# Anderson's bound from overlapping clusters, with boundary terms: one C=C bond and one empty orbital of the molecule C=C1BC1

The molecule C₃H₅B (SMILES C=C1BC1, with its heavy atoms numbered from the left). Bond lengths in Å: C1–C2 1.32. We keep 4 electrons in 5 atom-centred combinations of RHF/cc-pVDZ orbitals, and freeze the other 24. They are 1 = sp(C1→C2), 2 = sp(C2→C1), 3 = p(C1), 4 = p(C2), 5 = p(B). Only the Coulomb integrals (pp|qq) and the larger exchange integrals (pq|pq) are kept, and the mean field of the others is included in h. Off-diagonal elements of h that are smaller than 40 millihartree are dropped.

H = Σ h_pq E_pq + ½ Σ (pq|rs) (E_pq E_rs − δ_qr E_ps), where E_pq = a†_p↑ a_q↑ + a†_p↓ a_q↓. It is defined by these rounded integrals, in units of 5 millihartree, with h_pq = h_qp and (pq|rs) = (qp|rs) = (rs|pq). Any others are zero.
h11 = −383, h22 = −395, h33 = −332, h44 = −339, h55 = −157, h12 = −128, h34 = −33, h45 = −21
(11|11) = 168, (11|22) = 113, (11|33) = 123, (11|44) = 84, (11|55) = 40, (22|22) = 174, (22|33) = 83, (22|44) = 129, (22|55) = 53, (33|33) = 119, (33|44) = 68, (33|55) = 36, (44|44) = 126, (44|55) = 58, (55|55) = 99
(13|13) = 15, (24|24) = 17

Proved bounds are rounded outwards, and the gaps between them come from the printed numbers. Means, estimates and other approximate numbers below are rounded one at a time, so a list of them can miss its exact total in the last digit, and one that shows as zero may just be small. The bounds and gains that are used to compare choices come from unrounded coefficients, so a proof with rounded ones can differ from them. Choices that are combined are tuned again together, so their gains do not simply add.

The aim is to bound the lowest energy E of 4 electrons from below. If H is a sum of terms H_c on small clusters, and each has the lowest level e_c, then every H_c − e_c is a sum of squares, and E ≥ Σ e_c. Let z1 = E_11 − 1 be the excess of electrons in orbital 1, S1 its spin, T12 = E_12 + E_21 a hop and P12 = (E_12² + E_21²)/2 a pair hop, and so on.

## A trial state

For an upper bound use a Gutzwiller state ψ. Start from the determinant with these molecular orbitals, given as unnormalized combinations of orbitals 1 to 5:
two electrons in each of (1, 1, 0, 0, 0) and (0, 0, 4, 3, 1)
Expand it in occupations of the original orbitals, and multiply each term by g_p for every doubly occupied p, with g = (0.9, 0.9, 0.45, 0.95, 0.6).
Summing exactly over its determinants gives ⟨z⟩ ≈ (0.00, 0.00, −0.09, −0.02, −0.89) and E ≤ −1144.66.

## Making H short-ranged

Choose a few clusters so that every hop and exchange integral lies in one, preferring those whose couplings are strong and share an orbital: A = {1, 2, 3}, B = {1, 2, 4}, C = {2, 3, 4} and D = {3, 4, 5}. We allow at most four clusters of three orbitals, and stop sooner if an extra one would add little in that respect.
In terms of the z, H has the constant −835, the linear terms 53.5 z1 + 61.5 z2 + 30 z3 + 54.5 z4 + 79.5 z5, and the repulsion ½ Σ J_pq z_p z_q, with J_pq = (pp|qq) − ½ (pq|pq) for p ≠ q and J_pp = (pp|pp). An exchange integral also contributes (pq|pq)(P_pq − 2 S_p·S_q). The repulsion reaches beyond the clusters, so split it into a part that fits inside them and a long-ranged part W(z) that is a sum of squares when the charges add up to zero. The more is kept inside, the less is lost with W. Tuned numerically for clusters that share each term equally, and rounded, the part inside is
14.3 z1² + 4.3 z2² + 22 z3² + 4.2 z4² + 56.1 z5² − 39.4 z1 z2 + 33.4 z1 z3 − 20.2 z1 z4 − 12.1 z2 z3 + 3.3 z2 z4 − 28.2 z3 z4 + 5.2 z3 z5 + 5.9 z4 z5
Exact elimination shows that the rest, W, is nonnegative for charges that add up to zero. So W(z − m) ≥ 0 for m = (0, 0, −0.1, 0, −0.9), which is near ⟨z⟩ and has the same sum as z. Dropping that square leaves W(z) − W(z − m), which has at most a constant and terms that are linear in z. Since Σ z = −1, we can also take a tuned chemical potential μ = −0.6 from every linear term and put it in the constant, which matters because the number of electrons in a cluster is not fixed. Then
H ≥ −832.201 + 9.89 z1 + 4.89 z2 − 4.62 z3 − 1.41 z4 + 88.9 z5 + 14.3 z1² + 4.3 z2² + 22 z3² + 4.2 z4² + 56.1 z5² − 39.4 z1 z2 + 33.4 z1 z3 − 20.2 z1 z4 − 12.1 z2 z3 + 3.3 z2 z4 − 28.2 z3 z4 + 5.2 z3 z5 + 5.9 z4 z5 − 128 T12 − 30 S1·S3 + 15 P13 − 34 S2·S4 + 17 P24 − 33 T34 − 21 T45

## Equal shares

Divide each term about equally among the clusters that contain it:
HA = 4.9 z1 + 1.6 z2 − 1.5 z3 + 7.2 z1² + 1.4 z2² + 7.3 z3² − 19.7 z1 z2 − 64 T12 + 33.4 z1 z3 − 30 S1·S3 + 15 P13 − 6 z2 z3
HB = 4.99 z1 + 1.6 z2 − 0.5 z4 + 7.1 z1² + 1.4 z2² + 1.4 z4² − 19.7 z1 z2 − 64 T12 − 20.2 z1 z4 + 1.6 z2 z4 − 17 S2·S4 + 8.5 P24
HC = 1.69 z2 − 1.5 z3 − 0.5 z4 + 1.5 z2² + 7.3 z3² + 1.4 z4² − 6.1 z2 z3 + 1.7 z2 z4 − 17 S2·S4 + 8.5 P24 − 14.1 z3 z4 − 16.5 T34
HD = −1.62 z3 − 0.41 z4 + 88.9 z5 + 7.4 z3² + 1.4 z4² + 56.1 z5² − 14.1 z3 z4 − 16.5 T34 + 5.2 z3 z5 + 5.9 z4 z5 − 21 T45

| cluster | lowest level, rounded down, with its three best numbers of electrons |
| --- | --- |
| A | −110.97 with 2 (singlet); −115.39 with 3 (doublet); −115.36 with 4 (singlet) |
| B | −114.94 with 2 (singlet); −114.96 with 3 (doublet); −114.99 with 4 (singlet) |
| C | −24.63 with 2 (singlet); −24.62 with 3 (doublet); −21.89 with 4 (singlet) |
| D | −65.25 with 2 (singlet); −65.26 with 3 (doublet); −65.28 with 4 (singlet) |

So E ≥ −832.201 − 115.39 − 114.99 − 24.63 − 65.28 = −1152.491.

## Where the clusters disagree

The bound can be low because we dropped a square, or because the separate ground states of the clusters fail to fit together into one state of all the electrons. To fit, they must at least agree about the orbitals that they share. We compare seven types of operator on those orbitals: charges, squared charges, products of charges, hops, spin couplings, pair hops and hops times charges, by which we mean (z_p + z_q) T_pq. Here are the means in those ground states, for up to three operators of each type, on which they differ most.

| operator | in each cluster | in ψ |
| --- | --- | --- |
| z2 | 0.02 in A, −0.11 in B, −0.96 in C | 0.00 |
| z3 | 0.00 in A, −0.14 in C, 0.99 in D | −0.09 |
| z4 | 1.00 in B, 0.10 in C, 0.81 in D | −0.02 |
| z2² | 0.44 in A, 0.46 in B, 1.00 in C | 0.45 |
| z3² | 0.00 in A, 0.37 in C, 0.99 in D | 0.31 |
| z4² | 1.00 in B, 0.37 in C, 0.82 in D | 0.34 |
| z2 z3 | 0.00 in A, 0.10 in C | 0.00 |
| S2·S3 | −0.05 in A, 0.00 in C | 0.00 |
| P23 | 0.00 in A, −0.10 in C | 0.00 |
| P24 | −0.04 in B, −0.14 in C | 0.00 |
| z3 z4 | −0.33 in C, 0.80 in D | −0.27 |
| T34 | 1.85 in C, 0.10 in D | 1.74 |
| S3·S4 | −0.47 in C, 0.00 in D | −0.47 |
| P34 | 0.33 in C, 0.00 in D | 0.27 |
| (z3 + z4) T34 | 0.00 in C, 0.09 in D | −0.10 |

Adding x times an operator to one cluster and taking it from another leaves the sum unchanged. To first order it raises the bound by x times the difference of the means, so it should be added where its mean is larger. But that holds only until another level of a cluster becomes its lowest, which can be almost at once, as tuning μ tends to leave two levels nearly tied. So the means are only a guide. Even operators that aren't in H can be moved.

Here is the bound when some types of operator may be moved in the best way, with μ and the split of the repulsion tuned again each time (computed, not proved). With exactly equal shares it is about −1152.36, and all the types together would give about −1147.83. To find which of them matter, add them one at a time, best first. Stop at four, or once all the rest would gain less than 1 millihartree or 8% of the remaining gap to the upper bound. Besides rounding, two things can make a proof fall short of these bounds: its tuning favours small coefficients, and leaves W a safety margin.

Alone: charges, −1149.90; squared charges, −1150.62; products of charges, −1151.98; hops, −1151.76; spin couplings, −1151.27; pair hops, −1151.94; hops times charges, −1152.35. Take the charges.

Adding next: squared charges, −1148.80; products of charges, −1149.59; hops, −1149.81; spin couplings, −1149.60; pair hops, −1149.39; hops times charges, −1149.32. Take the squared charges.

Adding next: products of charges, −1148.69; hops, −1148.21; spin couplings, −1148.50; pair hops, −1148.32; hops times charges, −1148.74. Take the hops.

Adding next: products of charges, −1148.08; spin couplings, −1148.02; pair hops, −1148.19; hops times charges, −1148.21. Take the spin couplings.

## A second bound

Tuned again for that choice, and rounded, the part inside is
30.5 z1² + 20.5 z2² + 22.8 z3² + 16.7 z4² + 62.9 z5² − 6.9 z1 z2 + 25.4 z1 z3 − 15.7 z1 z4 − 20.1 z2 z3 + 7.8 z2 z4 − 14.8 z3 z4 + 12.9 z3 z5 + 25.2 z4 z5
Exact elimination shows that the new W is also nonnegative for charges that add up to zero. With the same m, and μ = −34.8,
H ≥ −791.792 + 43.29 z1 + 38.29 z2 + 36.67 z3 + 51.5 z4 + 136.11 z5 + 30.5 z1² + 20.5 z2² + 22.8 z3² + 16.7 z4² + 62.9 z5² − 6.9 z1 z2 + 25.4 z1 z3 − 15.7 z1 z4 − 20.1 z2 z3 + 7.8 z2 z4 − 14.8 z3 z4 + 12.9 z3 z5 + 25.2 z4 z5 − 128 T12 − 30 S1·S3 + 15 P13 − 34 S2·S4 + 17 P24 − 33 T34 − 21 T45

Letting the charges, squared charges, hops and spin couplings move, and rounding, gives
HA = 21.6 z1 + 17.5 z2 + 0.6 z3 + 17.1 z1² + 13.7 z2² + 3.2 z3² − 3.5 z1 z2 − 75.4 T12 + 25.4 z1 z3 − 30 S1·S3 + 15 P13 − 10.1 z2 z3 − 1.9 S2·S3
HB = 21.69 z1 + 21.5 z2 − 0.1 z4 + 13.4 z1² + 5.8 z2² + 0.9 z4² − 3.4 z1 z2 − 52.6 T12 − 15.7 z1 z4 + 3.9 z2 z4 − 27.7 S2·S4 + 8.5 P24
HC = −0.71 z2 + 25.4 z3 + 22.2 z4 + z2² + 29.6 z3² + 10.2 z4² − 10 z2 z3 + 1.9 S2·S3 + 3.9 z2 z4 − 6.3 S2·S4 + 8.5 P24 − 7.4 z3 z4 − 27.6 T34 − 7.3 S3·S4
HD = 10.67 z3 + 29.4 z4 + 136.11 z5 − 10 z3² + 5.6 z4² + 62.9 z5² − 7.4 z3 z4 − 5.4 T34 + 7.3 S3·S4 + 12.9 z3 z5 + 25.2 z4 z5 − 21 T45

| cluster | lowest level, rounded down, with its three best numbers of electrons |
| --- | --- |
| A | −135.24 with 2 (singlet); −135.22 with 3 (doublet); −135.32 with 4 (singlet) |
| B | −95.27 with 2 (singlet); −95.24 with 3 (doublet); −95.27 with 4 (singlet) |
| C | −32.95 with 2 (triplet); −32.98 with 3 (doublet); −32.98 with 4 (singlet) |
| D | −93.06 with 1 (doublet); −93 with 2 (singlet); −92.91 with 3 (doublet) |

So E ≥ −791.792 − 135.32 − 95.27 − 32.98 − 93.06 = −1148.422.

The lower bound is at most 3.77 below the upper bound. Evaluating each nonnegative part in ψ shows where that slack lies.

| part | slack |
| --- | --- |
| the dropped square W(z − m) | 0.11 |
| cluster A, above its lowest level | 1.64 |
| cluster B, above its lowest level | 1.07 |
| cluster C, above its lowest level | 0.84 |
| cluster D, above its lowest level | 0.10 |
| rounding of the total and of the rows above | 0.01 |

## Result

So, rounding outwards, −1148.43 ≤ E ≤ −1144.66 is proved for this Hamiltonian. The window is 3.77 wide (about 19 millihartree). Diagonalizing in floating point gives E ≈ −1147.62, which isn't part of the proof.

# The same method for 4 electrons in 5 orbitals of the molecule C=C1BC1 with its C1–C2 bond stretched to 2.80 Å

The molecule C₃H₅B (SMILES C=C1BC1, with its heavy atoms numbered from the left), with its C1–C2 bond stretched from 1.32 to 2.80 Å. Its heavy atoms lie in the xy plane. Bond lengths in Å: C2–B 1.50. We keep 4 electrons in 5 atom-centred combinations of RHF/cc-pVDZ orbitals, and freeze the other 24. They are 1 = sp(C1), 2 = pz(C2), 3 = pz(B), 4 = pz(C1), 5 = p(C2). Only the Coulomb integrals (pp|qq) and the larger exchange integrals (pq|pq) are kept, and the mean field of the others is included in h. Off-diagonal elements of h that are smaller than 40 millihartree are dropped.

H = Σ h_pq E_pq + ½ Σ (pq|rs) (E_pq E_rs − δ_qr E_ps), where E_pq = a†_p↑ a_q↑ + a†_p↓ a_q↓. It is defined by these rounded integrals, in units of 5 millihartree, with h_pq = h_qp and (pq|rs) = (qp|rs) = (rs|pq). Any others are zero.
h11 = −286, h22 = −234, h33 = −156, h44 = −243, h55 = −218, h15 = −22, h23 = −23
(11|11) = 127, (11|22) = 43, (11|33) = 28, (11|44) = 108, (11|55) = 48, (22|22) = 115, (22|33) = 59, (22|44) = 36, (22|55) = 106, (33|33) = 99, (33|44) = 24, (33|55) = 59, (44|44) = 122, (44|55) = 39, (55|55) = 122
(14|14) = 13, (25|25) = 5

The aim is to bound the lowest energy E of 4 electrons from below.

## A trial state

For an upper bound use a Gutzwiller state ψ. Start from the determinant with these molecular orbitals, given as unnormalized combinations of orbitals 1 to 5:
two electrons in each of (20, 0, 0, 0, 3) and (0, 5, 3, 0, 0)
Expand it in occupations of the original orbitals, and multiply each term by g_p for every doubly occupied p, with g = (0.75, 0.65, 0.65, 1, 0.75).
Summing exactly over its determinants gives ⟨z⟩ ≈ (0.93, 0.31, −0.31, −1.00, −0.93) and E ≤ −677.77.

## Making H short-ranged

Choose a few clusters so that every hop and exchange integral lies in one, preferring those whose couplings are strong and share an orbital: A = {1, 2, 5}, B = {1, 4, 5} and C = {2, 3, 5}. We allow at most four clusters of three orbitals, and stop sooner if an extra one would add little in that respect.
In terms of the z, H has the constant −596, the linear terms −2 z1 + 65 z2 + 63.5 z3 + 18.5 z4 + 92.5 z5, and the repulsion ½ Σ J_pq z_p z_q, with J_pq = (pp|qq) − ½ (pq|pq) for p ≠ q and J_pp = (pp|pp). An exchange integral also contributes (pq|pq)(P_pq − 2 S_p·S_q). The repulsion reaches beyond the clusters, so split it into a part that fits inside them and a long-ranged part W(z) that is a sum of squares when the charges add up to zero. Tuned numerically for clusters that share each term equally, and rounded, the part inside is
17.3 z1² + 7.8 z2² + 14.4 z3² + 41.8 z4² + 38.4 z5² + 3.8 z1 z2 + 39.4 z1 z4 − z1 z5 − 25.7 z2 z3 + 40.7 z2 z5 + 9.5 z3 z5 + 4.3 z4 z5
Exact elimination shows that the rest, W, is nonnegative for charges that add up to zero. So W(z − m) ≥ 0 for m = (0.9, 0.3, −0.3, −1, −0.9), which is near ⟨z⟩ and has the same sum as z. Dropping that square leaves W(z) − W(z − m), which has at most a constant and terms that are linear in z. Since Σ z = −1, we can also take a tuned chemical potential μ = −3.5 from every linear term and put it in the constant, which matters because the number of electrons in a cluster is not fixed. Then
H ≥ −598.92 − 18.18 z1 + 15.67 z2 + 28 z3 + 11.86 z4 + 68.71 z5 + 17.3 z1² + 7.8 z2² + 14.4 z3² + 41.8 z4² + 38.4 z5² + 3.8 z1 z2 + 39.4 z1 z4 − z1 z5 − 25.7 z2 z3 + 40.7 z2 z5 + 9.5 z3 z5 + 4.3 z4 z5 − 26 S1·S4 + 13 P14 − 22 T15 − 23 T23 − 10 S2·S5 + 5 P25

## Equal shares

Divide each term about equally among the clusters that contain it:
HA = −9.1 z1 + 7.8 z2 + 22.9 z5 + 8.7 z1² + 3.9 z2² + 12.8 z5² + 3.8 z1 z2 − 0.5 z1 z5 − 11 T15 + 20.4 z2 z5 − 5 S2·S5 + 2.5 P25
HB = −9.08 z1 + 11.86 z4 + 22.9 z5 + 8.6 z1² + 41.8 z4² + 12.8 z5² + 39.4 z1 z4 − 26 S1·S4 + 13 P14 − 0.5 z1 z5 − 11 T15 + 4.3 z4 z5
HC = 7.87 z2 + 28 z3 + 22.91 z5 + 3.9 z2² + 14.4 z3² + 12.8 z5² − 25.7 z2 z3 − 23 T23 + 20.3 z2 z5 − 5 S2·S5 + 2.5 P25 + 9.5 z3 z5

| cluster | lowest level, rounded down, with its three best numbers of electrons |
| --- | --- |
| A | −19.45 with 2 (singlet); −22.59 with 3 (doublet); −22.67 with 4 (singlet) |
| B | −24 with 2 (singlet); −23.97 with 3 (doublet); −4.12 with 4 (triplet) |
| C | −43.27 with 1 (doublet); −43.3 with 2 (singlet); −30.7 with 3 (doublet) |

So E ≥ −598.92 − 22.67 − 24 − 43.3 = −688.89.

## Where the clusters disagree

The bound can be low because we dropped a square, or because the separate ground states of the clusters fail to fit together into one state of all the electrons. Here are the means in those ground states, for up to three operators of each type, on which they differ most.

| operator | in each cluster | in ψ |
| --- | --- | --- |
| z1 | 0.80 in A, 0.76 in B | 0.93 |
| z2 | 0.99 in A, 0.20 in C | 0.31 |
| z5 | −0.79 in A, −0.92 in B, −0.89 in C | −0.93 |
| z1² | 0.81 in A, 0.93 in B | 0.93 |
| z2² | 1.00 in A, 0.41 in C | 0.40 |
| z5² | 0.81 in A, 0.93 in B, 1.00 in C | 0.93 |
| z1 z5 | −0.80 in A, −0.76 in B | −0.93 |
| T15 | 1.18 in A, 0.73 in B | 0.76 |
| S1·S5 | −0.14 in A, −0.06 in B | −0.06 |
| P15 | 0.12 in A, 0.05 in B | 0.04 |
| z2 z5 | −0.80 in A, −0.31 in C | −0.28 |
| P25 | −0.14 in A, −0.26 in C | 0.00 |

Here is the bound when some types of operator may be moved in the best way, with μ and the split of the repulsion tuned again each time (computed, not proved). With exactly equal shares it is about −688.76, and all the types together would give about −680.60.

Alone: charges, −685.08; squared charges, −682.15; products of charges, −686.92; hops, −686.93; spin couplings, −687.19; pair hops, −687.99; hops times charges, −688.76. Take the squared charges.

Adding next: charges, −680.80; products of charges, −681.20; hops, −681.25; spin couplings, −681.97; pair hops, −681.69; hops times charges, −682.15. Take the charges.

## A second bound

Tuned again for that choice, and rounded, the part inside is
47.3 z1² + 33.6 z2² + 37.6 z3² + 48.8 z4² + 17.2 z5² + 3 z1 z2 + 73.2 z1 z4 − 11.9 z1 z5 + 23.3 z2 z3 + 35.9 z2 z5 + 3.4 z3 z5 − 16.9 z4 z5
Exact elimination shows that the new W is also nonnegative for charges that add up to zero. With the same m, and μ = −33.1,
H ≥ −596.43 − 18.35 z1 + 40.89 z2 + 51.33 z3 + 5.96 z4 + 48.37 z5 + 47.3 z1² + 33.6 z2² + 37.6 z3² + 48.8 z4² + 17.2 z5² + 3 z1 z2 + 73.2 z1 z4 − 11.9 z1 z5 + 23.3 z2 z3 + 35.9 z2 z5 + 3.4 z3 z5 − 16.9 z4 z5 − 26 S1·S4 + 13 P14 − 22 T15 − 23 T23 − 10 S2·S5 + 5 P25

Letting the squared charges and charges move, and rounding, gives
HA = −6.8 z1 + 12.7 z2 + 42.2 z5 + 0.4 z1² + 0.8 z2² + 6.9 z5² + 3 z1 z2 − 6 z1 z5 − 11 T15 + 17.9 z2 z5 − 5 S2·S5 + 2.5 P25
HB = −11.55 z1 + 5.96 z4 + 3.8 z5 + 46.9 z1² + 48.8 z4² + 4.5 z5² + 73.2 z1 z4 − 26 S1·S4 + 13 P14 − 5.9 z1 z5 − 11 T15 − 16.9 z4 z5
HC = 28.19 z2 + 51.33 z3 + 2.37 z5 + 32.8 z2² + 37.6 z3² + 5.8 z5² + 23.3 z2 z3 − 23 T23 + 18 z2 z5 − 5 S2·S5 + 2.5 P25 + 3.4 z3 z5

| cluster | lowest level, rounded down, with its three best numbers of electrons |
| --- | --- |
| A | −41.94 with 2 (singlet); −41.85 with 3 (doublet); −41.77 with 4 (singlet) |
| B | −12.42 with 2 (singlet); −12.32 with 3 (doublet); −1.49 with 4 (triplet) |
| C | −30.22 with 2 (singlet); −30.21 with 3 (doublet); −20.23 with 4 (singlet) |

So E ≥ −596.43 − 41.94 − 12.42 − 30.22 = −681.01.

The lower bound is at most 3.24 below the upper bound.

| part | slack |
| --- | --- |
| the dropped square W(z − m) | 0.04 |
| cluster A, above its lowest level | 0.59 |
| cluster B, above its lowest level | 2.45 |
| cluster C, above its lowest level | 0.16 |

## Result

So −681.01 ≤ E ≤ −677.77 is proved for this Hamiltonian. The window is 3.24 wide (about 16 millihartree). Diagonalizing in floating point gives E ≈ −680.35, which isn't part of the proof.